¹²C in the p3/2–p1/2 shell model with a Gaussian force, spin 2

¹²C is modelled as four protons and four neutrons outside an inert ⁴He core, in the finite basis of the orbits 0p3/2 and 0p1/2 at ε = 0 and 3 MeV. They interact only through the force v exp(−r₁₂²/(0.8 b)²), for oscillator orbitals of length b, with v = −40, −40, 0 and 0 MeV in triplet-even, singlet-even, triplet-odd and singlet-odd states. Bound E, the lowest of the 17 levels with spin I = 2.

Bounds are rounded outwards (lower ones down, upper ones up). Gaps come from the printed numbers, and each set of other percentages is rounded to sum to 100%, counting any unlisted rest.

Diagonal elements of the interaction V, in MeV:
p3/2–p3/2, J = 0…3: −3.06, −1.88, −0.84, −2.53
p3/2–p1/2, J = 1, 2: −3.18, −2.53 (T = 0) and 0, −1.69 (T = 1)
p1/2–p1/2, J = 0, 1: −1.53, −2.04
Between J = 0 pairs in p3/2, p1/2, V ≈ [−3.06, −2.16; −2.16, −1.53].

Average over all determinants of protons (p3/2)⁴, neutrons (p3/2)⁴. Pair counts times means of the unrounded V, isospin 0 then 1, are 10·(−2.335) + 18·(−1.211) for p3/2–p3/2. With Σε = 0, this centroid, taken without regard to spin, is −45.15.

H is the sum over 28 pairs of V + (ε₁ + ε₂)/7, whose lowest eigenvalues, with their (J, T), are at least −4.331 (0, 1), −4.309 (1, 0), −2.528 (3, 0) and −2.259 (2, 1). So E ≥ 28·(−4.331) ≥ −121.27. By Yang's bound one pair state holds at most 8·6/(2·12) = 2 pairs, so filling the multiplets gives E ≥ 6·(−4.331) + 6·(−4.309) + 14·(−2.528) + 2·(−2.259) ≥ −91.75.

Minimizing ⟨H⟩ over two-body density matrices that obey necessary conditions gives a lower bound. Coupled to good angular momentum, the matrix has 15 entries, with ⟨I²⟩ = 6 (which fixes the spin only on average). D, Q and G require ⟨O†O⟩ ≥ 0 for O = aa, a†a† and a†a, and T1 and T2 require ⟨O†O + OO†⟩ ≥ 0 for a†a†a† and a†a†a, in blocks labelled by the rank and isospin of O. Where a row's optimum clearly violates a block not yet imposed, one is named.
conditions | blocks, largest size | E ≥ | gap | violated eigenvalue | time
D | 6, 3 | −102.83 | 2283% | G(0, 1): −4.2 | 10 ms
DQ | 12, 3 | −50.02 | 101% | G(0, 1): −0.74 | 20 ms
DG | 14, 4 | −48.76 | 49% | Q(0, 1): −0.22 | 20 ms
DQG | 20, 4 | −48.01 | 18% | T2(1/2, 1/2): −0.090 | 20 ms
+T1 | 27, 5 | −48.01 | 18% | T2(1/2, 1/2): −0.089 | 30 ms
+T2 | 36, 17 | −47.76 | 7.9% | – | 50 ms
From above, diagonalization (29 states, 20 ms) gives −47.57. So −47.76 ≤ E ≤ −47.57 MeV, with the lower bound from the +T2 row, whose own certificate isn't printed. Gaps to that upper bound are shares of 2.42 MeV, the trial state's gain below the centroid.

In the trial state, the DQG certificate's squares make up its gap of 0.44 MeV (G 96%, Q 4%). Of its 8 G blocks, these matter most. Listed, from unrounded values, are the lowest eigenvalue at the DQ optimum, the MeV lost if the block is dropped, its squares' value in the trial state, and the main transitions in its leading square.
block | eigenvalue | loss | value | transitions
(0, 1) | −0.74 | 0.99 | 0.10 | 82% p3/2→p3/2, 18% p1/2→p1/2
(1, 0) | −0.19 | 0.17 | 0.02 | 56% p1/2→p3/2, 23% p3/2→p3/2, 13% p3/2→p1/2
(2, 0) | 0.21 | 0.11 | 0.28 | 73% p1/2→p3/2, 27% p3/2→p1/2

The orbits' occupations (uncertified), and the number of pairs in the fullest J = 0 isotriplet:
optimum | p3/2 | p1/2 | pairs
DQ | 5.91 | 2.09 | 1.43
DQG | 6.33 | 1.67 | 2.74
+T1 | 6.33 | 1.67 | 2.74
+T2 | 6.30 | 1.70 | 2.44
diagonalization | 6.12 | 1.88 | 2.18

With ⟨H⟩ ≤ −47.57 added, the last rung proves that the lowest state has, on average, 5.93 to 6.66 nucleons in p3/2 and 1.34 to 2.07 in p1/2. So p3/2 holds at least 1.34 fewer than the 8 of simple filling.